H₅⁴⁺ as a regular pentagon: a two-sided bound from Temple's inequality, with the next level bounded by Sturmians

An electron moves around these fixed nuclei, with positions (x, y, z) in bohr:
  1: charge 1 at (0.681, 0, 0)
  2: charge 1 at (0.21, 0.647, 0)
  3: charge 1 at (−0.551, 0.4, 0)
  4: charge 1 at (−0.551, −0.4, 0)
  5: charge 1 at (0.21, −0.647, 0)
E is the ground-state energy. In atomic units, without the constant repulsion between the nuclei, H = −∇²/2 + V, where V is the sum over the nuclei of −(charge)/(distance from the nucleus). Write Δ for ∇².
A variational calculation with many Gaussians gives E ≈ −4.7138 (computed). It guides the search, but the proof does not rely on it. The task is to bound E from both sides, without a basis set. Proved bounds are rounded outwards at each step, and the window comes from the printed bounds.

Let E₁ be the next level among states that are even in y and z, as the lowest one is. On these states (H − E)(H − E₁) ≥ 0, as no level lies between. For a trial state with mean ⟨H⟩ < E₁ and variance σ² = ⟨H²⟩ − ⟨H⟩², that gives
  ⟨H⟩ − σ²/(E₁ − ⟨H⟩) ≤ E ≤ ⟨H⟩ (Temple's inequality).
E₁ may be replaced by a proved lower bound that is still above ⟨H⟩, but not by a variational estimate, which is too high. So first bound E₁ from below.

Let T = (k² − ∇²)/2. By the Birman–Schwinger principle, H has as many levels below −k²/2 as −kT⁻¹V has eigenvalues above k. For one nucleus of charge Z, that operator's eigenvalues are Z/n, and its eigenfunctions are the Sturmians of shell n, which are hydrogen-like orbitals that all have the exponent k. Keep the shells n ≤ N on each nucleus, and raise its other eigenvalues to Z/(N + 1). In the inner product ⟨f|T|g⟩, that gives
  −kT⁻¹V ≤ C + F,
where the number C is the sum of Z/(N + 1) over the nuclei, and F is the sum of Z(1/n − 1/(N + 1)) times the projection on each shell that is kept. F has finite rank, so its eigenvalues are those of a small matrix of the Sturmians' overlaps. These are polynomials times exponentials, such as (1 + kR) exp(−kR) for two 1s Sturmians a distance R apart. If C plus F's second largest eigenvalue on these states is at most k, then E₁ ≥ −k²/2. Here are the smallest such k, rounded up, as shells are added:
  N | size of the matrix | C | k | F's two largest eigenvalues | −k²/2, rounded down
  1 | 3 | 2.500 | 3.02 | 0.903, 0.515 | −4.57
  2 | 11 | 1.667 | 2.53 | 1.716, 0.858 | −3.21
  3 | 27 | 1.250 | 2.46 | 2.150, 1.201 | −3.03
At k = 2.46, the condition was verified in interval arithmetic, which proves E₁ ≥ −3.03.

Terms that are alike share a coefficient, and are written as sums:
  Σ is over all the nuclei
  Σ_K is over the pairs (1, 2), (1, 5), (2, 3), (3, 4) and (4, 5), 0.80 apart
Inside a sum, a is the electron's distance from the first nucleus and b from the second. So |∇a| = 1 and Δa = 2/a, and c = ∇a·∇b is the cosine of the angle between the directions to the two nuclei. Also r² = x² + y² + z².

Now take ψ = P, with P a combination of Slater-like functions, so that Hψ = VP − ΔP/2. The variance is the mean square of Hψ/ψ − ⟨H⟩, the deviation of the local energy. The tables of regions show where that is large, but do not steer the search. Each round scans a fixed list of functions, with exponents and constants sized from the variational calculation, skipping any that are nearly combinations of those in use. Of the candidates that do not raise ⟨H⟩ too far, it keeps the one that gives the least σ². The others shown are sampled afterwards, favouring a low σ² or ⟨H⟩ but leaving out near-ties with the one kept. These rounds are only computed, and the last state is then treated rigorously.

Using the computed E, draw an exponent at random near 0.9√(−2E), and round it. Start with equal orbitals on all the nuclei, P = Σ(exp(−2.9a)).
Then ⟨H⟩ ≈ −4.43 and σ² ≈ 9.3. Temple's correction is about 9.3/1.4 ≈ 6.6.

Round 1. The variance comes from these regions:
  region | probability | share of σ² | mean deviation there
  within 0.3 of a nucleus | 22% | 88% | 3
  in between | 73% | 12% | −0.9
  over 1 from every nucleus | 5% | under 0.5% | −0.8
Some of the candidates have these Laplacians:
  f = exp(−2.9√(2 + r²)), Δf = (8.41r²/(2 + r²) + 2.9r²/((2 + r²)√(2 + r²)) − 8.7/√(2 + r²)) exp(−2.9√(2 + r²)).
  f = Σ(a² exp(−2.9a)), Δf = Σ((6 − 17.4a + 8.41a²) exp(−2.9a)).
  f = exp(−4√(2 + r²)), Δf = (16r²/(2 + r²) + 4r²/((2 + r²)√(2 + r²)) − 12/√(2 + r²)) exp(−4√(2 + r²)).
  f = Σ_K(exp(−1.45a − 1.45b)), Δf = Σ_K((−2.9/a − 2.9/b + 4.205(1 + c)) exp(−1.45a − 1.45b)).
  f = Σ(exp(−2.9a)/(1 + a)), Δf = Σ((−5.8/(a(1 + a)) + 8.41/(1 + a) − 2/(a(1 + a)²) + 5.8/(1 + a)² + 2/(1 + a)³) exp(−2.9a)).
With the coefficients that minimize σ² for each of the 40 candidates, the results include:
  function | its coefficient | ⟨H⟩ | σ²
  exp(−2.9√(2 + r²)) | 110 | −4.661 | 0.279
  Σ(a² exp(−2.9a)) | 2.4 | −4.323 | 1.41
  exp(−4√(2 + r²)) | 650 | −4.696 | 0.178
  Σ_K(exp(−1.45a − 1.45b)) | −8.2 | −4.691 | 0.272
  Σ(exp(−2.9a)/(1 + a)) | −0.66 | −4.627 | 0.694
Keep exp(−4√(2 + r²)). Rounded, P = Σ(exp(−2.9a)) + 650 exp(−4√(2 + r²)).
Then ⟨H⟩ ≈ −4.70 and σ² ≈ 0.18. Temple's correction is about 0.18/1.7 ≈ 0.11.

Round 2. The variance comes from these regions:
  region | probability | share of σ² | mean deviation there
  within 0.3 of a nucleus | 15% | 32% | −0.3
  in between | 80% | 61% | 0.07
  over 1 from every nucleus | 5% | 7% | −0.22
Some of the candidates have these Laplacians:
  f = Σ_K(b² exp(−2.9a) + a² exp(−2.9b)), Δf = Σ_K((6 − 5.8b²/a + 8.41b² − 11.6bc) exp(−2.9a) + (6 − 5.8a²/b + 8.41a² − 11.6ac) exp(−2.9b)).
  f = Σ_K((a − b) exp(−2.9a) + (b − a) exp(−2.9b)), Δf = Σ_K((2/a − 5.8(a − b)/a − 2/b + 5.8(c − 1) + 8.41(a − b)) exp(−2.9a) + (−2/a + 2/b − 5.8(b − a)/b + 5.8(c − 1) + 8.41(b − a)) exp(−2.9b)).
  f = Σ_K(exp(−5a − 5b)), Δf = Σ_K((−10/a − 10/b + 50 + 50c) exp(−5a − 5b)).
  f = r² exp(−2.9√(2 + r²)), Δf = (6 + 8.41r⁴/(2 + r²) + 2.9r⁴/((2 + r²)√(2 + r²)) − 20.3r²/√(2 + r²)) exp(−2.9√(2 + r²)).
With the coefficients that minimize σ² for each of the 39 candidates, the results include:
  function | its coefficient | ⟨H⟩ | σ²
  Σ_K(b² exp(−2.9a) + a² exp(−2.9b)) | 0.048 | −4.6994 | 0.175
  Σ_K((a − b) exp(−2.9a) + (b − a) exp(−2.9b)) | 0.27 | −4.7091 | 0.0206
  Σ(exp(−2.9a)/(1 + a)) | −0.47 | −4.7093 | 0.0692
  Σ_K(exp(−5a − 5b)) | no gain (meaning under about 1%)
  r² exp(−2.9√(2 + r²)) | 8.1 | −4.7007 | 0.150
  Σ_K(exp(−1.45a − 1.45b)) | 7.6 | −4.7091 | 0.0228
Keep Σ_K((a − b) exp(−2.9a) + (b − a) exp(−2.9b)). Rounded, P = Σ(exp(−2.9a)) + 190 exp(−4√(2 + r²)) + 0.27 Σ_K((a − b) exp(−2.9a) + (b − a) exp(−2.9b)).
Then ⟨H⟩ ≈ −4.709 and σ² ≈ 0.021. Temple's correction is about 0.021/1.7 ≈ 0.012.

Round 3. The variance comes from these regions:
  region | probability | share of σ² | mean deviation there
  within 0.3 of a nucleus | 16% | 11% | 0.07
  in between | 79% | 57% | 0.01
  over 1 from every nucleus | 5% | 32% | −0.28
Some of the candidates have these Laplacians:
  f = Σ(exp(−10a)), Δf = Σ((100 − 20/a) exp(−10a)).
With the coefficients that minimize σ² for each of the 36 candidates, the results include:
  function | its coefficient | ⟨H⟩ | σ²
  Σ(exp(−10a)) | no gain
  Σ_K(b² exp(−2.9a) + a² exp(−2.9b)) | 0.044 | −4.7133 | 0.00695
  Σ(exp(−2.9a)/(1 + a)) | −0.13 | −4.7107 | 0.0169
  r² exp(−2.9√(2 + r²)) | 2.6 | −4.7131 | 0.00772
  Σ_K(exp(−5a − 5b)) | −0.39 | −4.7097 | 0.0188
Keep Σ_K(b² exp(−2.9a) + a² exp(−2.9b)). Rounded, P = Σ(exp(−2.9a)) + 180 exp(−4√(2 + r²)) + 0.29 Σ_K((a − b) exp(−2.9a) + (b − a) exp(−2.9b)) + 0.04 Σ_K(b² exp(−2.9a) + a² exp(−2.9b)).
Then ⟨H⟩ ≈ −4.7133 and σ² ≈ 0.0070. Temple's correction is about 0.0070/1.7 ≈ 0.0041.

Round 4. The variance comes from these regions:
  region | probability | share of σ² | mean deviation there
  within 0.3 of a nucleus | 15% | 16% | 0.03
  in between | 79% | 68% | within ±0.005
  over 1 from every nucleus | 6% | 16% | −0.08
Some of the candidates have these Laplacians:
  f = Σ_K((a² − b²) exp(−10a) + (b² − a²) exp(−10b)), Δf = Σ_K((−60a + 20b²/a + 100a² − 100b² + 40bc) exp(−10a) + (20a²/b − 60b − 100a² + 40ac + 100b²) exp(−10b)).
  f = r² exp(−2.9√(0.5 + r²)), Δf = (6 + 8.41r⁴/(0.5 + r²) + 2.9r⁴/((0.5 + r²)√(0.5 + r²)) − 20.3r²/√(0.5 + r²)) exp(−2.9√(0.5 + r²)).
  f = Σ_K(exp(−1.45a − 1.45b)/(a + b)), Δf = Σ_K((−2.9/(a(a + b)) − 2.9/(b(a + b)) + 4.205(1 + c)/(a + b) − 2/(a(a + b)²) − 2/(b(a + b)²) + 5.8(1 + c)/(a + b)² + 4(1 + c)/(a + b)³) exp(−1.45a − 1.45b)).
  f = z² exp(−2.9√(0.5 + r²))/(0.5 + r²), Δf = (2/(0.5 + r²) − 20.3z²/((0.5 + r²)√(0.5 + r²)) − 14z²/(0.5 + r²)² + 8.41r²z²/(0.5 + r²)² + 14.5r²z²/((0.5 + r²)²√(0.5 + r²)) + 8r²z²/(0.5 + r²)³) exp(−2.9√(0.5 + r²)).
  f = exp(−2.9√(0.5 + r²)), Δf = (8.41r²/(0.5 + r²) + 2.9r²/((0.5 + r²)√(0.5 + r²)) − 8.7/√(0.5 + r²)) exp(−2.9√(0.5 + r²)).
With the coefficients that minimize σ² for each of the 32 candidates, the results include:
  function | its coefficient | ⟨H⟩ | σ²
  Σ_K((a² − b²) exp(−10a) + (b² − a²) exp(−10b)) | −0.0094 | −4.71343 | 0.00584
  r² exp(−2.9√(0.5 + r²)) | −0.17 | −4.71331 | 0.00682
  Σ(exp(−10a)) | 0.010 | −4.71342 | 0.00604
  Σ_K(exp(−1.45a − 1.45b)/(a + b)) | 0.013 | −4.71336 | 0.00688
  z² exp(−2.9√(0.5 + r²))/(0.5 + r²) | −0.95 | −4.71344 | 0.00341
  exp(−2.9√(0.5 + r²)) | 1.3 | −4.71359 | 0.00405
Keep z² exp(−2.9√(0.5 + r²))/(0.5 + r²). Rounded, P = Σ(exp(−2.9a)) + 210 exp(−4√(2 + r²)) + 0.28 Σ_K((a − b) exp(−2.9a) + (b − a) exp(−2.9b)) + 0.05 Σ_K(b² exp(−2.9a) + a² exp(−2.9b)) − z² exp(−2.9√(0.5 + r²))/(0.5 + r²).
Then ⟨H⟩ ≈ −4.7134 and σ² ≈ 0.0034. Temple's correction is about 0.0034/1.7 ≈ 0.0020.
One more round finds a smaller σ², but it is below the search's preset floor on σ², so that state is not kept, and the search stops.

For the last state kept, integration with interval arithmetic on boxes, with separate bounds at the nuclei and far away, gives −4.71362 ≤ ⟨H⟩ ≤ −4.71327 and σ² ≤ 0.00347. Temple's correction is at most 0.00347/1.68 ≤ 0.00207, which proves −4.71569 ≤ E ≤ −4.71327, a window of 0.0024.